Sums of squares for the gap of an anisotropic spin-½ ladder with an exact ground state

On an infinite chain with the rung singlet |s⟩ and the rung triplets |+⟩, |0⟩, |−⟩, Ω has amplitudes ⋯A(s₁)A(s₂)⋯, where
A(s) = [[4,0], [0,4]]
A(+) = [[0,2], [0,0]]
A(0) = [[1,0], [0,−1]]
A(−) = [[0,0], [−1,0]]
In H = Σhᵢ, each h = 3P₁ + 3P₂ + 2P₃ + 3P₄ + P₅ acts on 2 adjacent sites. The P's project on the spans of these orthogonal vectors (squared norms in brackets):
P₁: φ₁ = |++⟩ (1)
P₂: φ₂ = |−−⟩ (1)
P₃: φ₃ = |s0⟩ − |0s⟩ (2); φ₄ = |+−⟩ + 2|00⟩ + |−+⟩ (6); φ₅ = |s0⟩ + 4|+−⟩ + |0s⟩ − 4|−+⟩ (34); φ₆ = 3|ss⟩ + 16|+−⟩ − 16|00⟩ + 16|−+⟩ (777)
P₄: φ₇ = |s+⟩ − |+s⟩ (2); φ₈ = |+0⟩ + |0+⟩ (2); φ₉ = |s+⟩ + |+s⟩ + 4|+0⟩ − 4|0+⟩ (34)
P₅: φ₁₀ = |s−⟩ − |−s⟩ (2); φ₁₁ = |0−⟩ + |−0⟩ (2); φ₁₂ = |s−⟩ + 4|0−⟩ + |−s⟩ − 4|−0⟩ (34)
Bound the bulk gap Δ.

All bounds are rounded outwards (lower ones down, upper ones up). The percentage width comes from the printed bounds, as does the factor after “at least”, which is rounded down.

The entries of A(s₁)A(s₂) give the 2-site states that occur in Ω:
(1,1): 16|ss⟩ + 4|s0⟩ − 2|+−⟩ + 4|0s⟩ + |00⟩
(1,2): 8|s+⟩ + 8|+s⟩ − 2|+0⟩ + 2|0+⟩
(2,1): −4|s−⟩ + |0−⟩ − 4|−s⟩ − |−0⟩
(2,2): 16|ss⟩ − 4|s0⟩ − 4|0s⟩ + |00⟩ − 2|−+⟩
They span 4 of 16 dimensions. Products of length 1 span all 2×2 matrices and 2 sites have exactly 4 zero-energy states. So on any longer stretch those differ only by their end indices, and Ω is the infinite chain's only one.

The transfer map E(X) = ΣA(s)XA(s)ᵀ is [[17,4], [1,17]] on X₁₁,X₂₂ and 15 on X₁₂ (likewise transposed). From (x − 15)³(x − 19) = 0 its top eigenvalue is λ = 19, with left eigenvector L = diag(1, 2) and right R = diag(2, 1). The next in modulus is 15, so the correlation length is 4.23.

Upper bound. Superpose, with phases zˣ = e^(ikx), the states in which site x has B in place of A, where B(s) = 4e₁₂, B(+) = 0, B(0) = e₁₂, B(−) = −e₂₂ in matrix units eᵢⱼ. A term of H feels only the copies with B under it, and each φ with N ≠ 0 contributes:
φ | N = ⟨φ|BA + zAB⟩ | weight × tr(N†LNR)/‖φ‖²
φ₂ | e₂₁ | 12
φ₃ | −8e₁₂ | 64
φ₄ | −2e₁₂ | 4/3
φ₆ | 64e₁₂ | 8192/777
φ₁₀ | −4e₁₁ + 4e₂₂ | 32
φ₁₁ | −e₁₁ + e₂₂ | 2
φ₁₂ | −8e₁₁ − 8e₂₂ | 128/17
The sum 129.41, over λ²tr(LR) = 1444, is the energy per site: 0.08962 at k = 0. Copies 0,1,2,3 sites apart overlap by 1/4, 15/76, 225/1444, 0.123, and the Fourier sum of all overlaps is the squared norm per site, 17/8. So Δ ≤ 0.0422. The single mode Σₓe^(ikx)(Oₓ − ⟨O⟩)Ω with O = |s⟩⟨+| and k = 0 gives 0.0445. Optimizing B on 1, 2, 3, 4 sites (12, 48, 192, 768 parameters, 3 s) gives Δ ≤ 0.0415, 0.0400, 0.0395, 0.0392 at k = 0.

Lower bounds. Let εₘ be the least nonzero level of m consecutive terms with open ends. Terms more than 1 apart commute, so their products are ≥ 0, and ‖h‖ ≤ 3. Squaring the block and adding its translates, as Knabe did, then gives Δ ≥ (mεₘ − 3)/(m − 1), which no length below makes positive. More flexibly, a semidefinite program makes Σᵢⱼhᵢhⱼ/(m − |i − j|) − γΣhᵢ/m + Y⊗1 − 1⊗Y ≥ 0 on the block, where Y acts on the excited states of m − 1 terms, within each class of strings that they connect. Over all translates Y cancels and only distant products are missing, so H² ≥ γH and Δ ≥ γ.
m | largest matrix | εₘ ≥ | unknowns in Y | γ | seconds
2 | 20 | 0.5200 | 24 | fails (≈ −0.015) | 0.03
3 | 70 | 0.3211 | 425 | 0.00965 | 0.3
4 | 252 | 0.2231 | 6312 | 0.0178 | 52

What mattered at m = 3. Each version of that inequality is limited by a worst block state (uncertified), whose products at distance 0, 1, … add up to about the best γ, in units of its energy. With Y = 0 it has 25.5, 49.0, 25.5% of its energy on successive terms, whereas Y forces equal shares.
version | % of its energy in the leading parts of h | products by distance | γ
Y = 0 | P₃: 59, P₄: 25, P₅: 16, the rest: <1 | 2.099, −2.330, 0.001 | none
no products beyond distance 1 | P₃: 65, P₅: 18, P₄: 17, the rest: <1 | 1.990, −1.993 | none
full | P₃: 60, P₅: 25, P₄: 15, the rest: <1 | 1.9096, −1.9054, 0.0055 | 0.00965
The best trial state puts ≈0, 2, 59, 1, 38% of its energy in P₁, P₂, P₃, P₄, P₅.

So 0.0178 ≤ Δ ≤ 0.0392, a width of 55% of the upper bound. The level ε₄ exceeds Δ by a factor of at least 5.6. A ring of 7 sites has gap 0.0624 (uncertified), but these bounds are for the infinite chain.